Five quantum particles joined as a network of 10 bonds: bounds from springs

Five distinguishable particles of mass 1, except that number 5 has mass 10, move in the two-dimensional continuum at zero total momentum. They are bonded along 12, 13, 14, 15, 23, 24, 25, 34, 35, 45, and H = Σpᵢ²/2mᵢ + Σ_bonds v(r), with ħ = 1. Bound the ground-state energy E for v = −1/r and v = r⁴.

Bounds are rounded outwards (lower ones down, upper ones up), and the constants in their formulas in the safe direction. Percentages come from the printed numbers.

If the kinetic energy is at least Σap², with each p conjugate to its bond, then E is at least the sum of the lowest levels e(a) of ap² + v. The naive split divides each particle's 1/2m equally among its bonds. Any springs kr²/2 on the bonds give a split that wastes nothing: if their ground state has ⟨r²⟩ = D on a bond, then a = kD²/2 and p = Σₗ⟨rₗ·r⟩pₗ/⟨r²⟩ (optimized Hall–Post). In the tables D, a and e are rounded down in turn, and sums count each bond of a row. For k = 1 the normal modes' z = ω² solve (5z − 7)(z − 5)³ = 0, and are 1.40, 5, 5, 5, so Σω = ΣD ≈ 7.891.
bonds | naive a | D | a
12, 13, 14, 23, 24, 34 | 1/8 + 1/8 = 1/4 | 0.89442 | 0.39999
15, 25, 35, 45 | 1/8 + 1/80 = 11/80 | 0.63121 | 0.19921

For v = −1/r, scaling gives e(a) = −1/a. The best springs obey k ∝ 1/D^(3/2), solved by iteration (0.05 s) and rounded.
bond | naive e | e at k = 1 | tuned k | D | a | e
12 (×6) | −4.000 | −2.501 | 0.5 | 1.1547 | 0.3333 | −3.001
15 (×4) | −7.273 | −5.020 | 1 | 0.7288 | 0.2655 | −3.767
Summing over bonds gives E ≥ −53.092 (naive), −35.086 (k = 1) and −33.074 (tuned k). Parabolas α + 6.71 kr²/2 that touch v lie above it, so envelope theory gives Σα + Σω ≤ −24.790 + 6.380 × √6.71, and E ≤ −8.263. A Gaussian with variances sD has ⟨H⟩ ≤ 1.5949/s − 12.870/√s, so E ≤ −25.963 at s = 0.0614. Write it as exp(−ρ²/4s). Any function of this hyperradius ρ sees at most −0.79745∇² − 32.860/ρ in 8 dimensions, the operator that reproduces those terms, so E ≤ −27.633. A sum of 50 Gaussians reaches −29.306 (4.4 s).
Thus −33.074 ≤ E ≤ −29.306. Relative to the best upper bound, the three splits fall short by 81%, 20% and 13%, and the envelope misses by 72%. Tuning the springs closes 35% of the gap left at k = 1.

For v = r⁴, scaling gives e(a) ≥ 2.34482 a^(2/3). The best springs obey k ∝ D, solved by iteration (0.04 s) and rounded.
bond | naive e | e at k = 1 | tuned k | D | a | e
12 (×6) | 0.930 | 1.2729 | 1 | 0.91766 | 0.42104 | 1.3172
15 (×4) | 0.624 | 0.7998 | 0.75 | 0.68568 | 0.17630 | 0.7372
Summing over bonds gives E ≥ 8.076 (naive), 10.8366 (k = 1) and 10.8520 (tuned k). Parabolas α + 2.38 kr²/2 that touch v lie below it, so envelope theory gives Σα + Σω ≥ −2.921 + 7.563 × √2.38, and E ≥ 8.746. A Gaussian with variances sD has ⟨H⟩ ≤ 1.8908/s + 55.467 s², so E ≤ 11.021 at s = 0.257. Functions of its hyperradius see at most −0.94540∇² + 0.69334 ρ⁴ in 8 dimensions, so E ≤ 10.950. A sum of 50 Gaussians reaches 10.923 (1.8 s).
Thus 10.8520 ≤ E ≤ 10.923. Relative to the best upper bound, the three splits fall short by 26%, 0.79% and 0.65%, and the envelope misses by 20%. Tuning the springs closes 18% of the gap left at k = 1.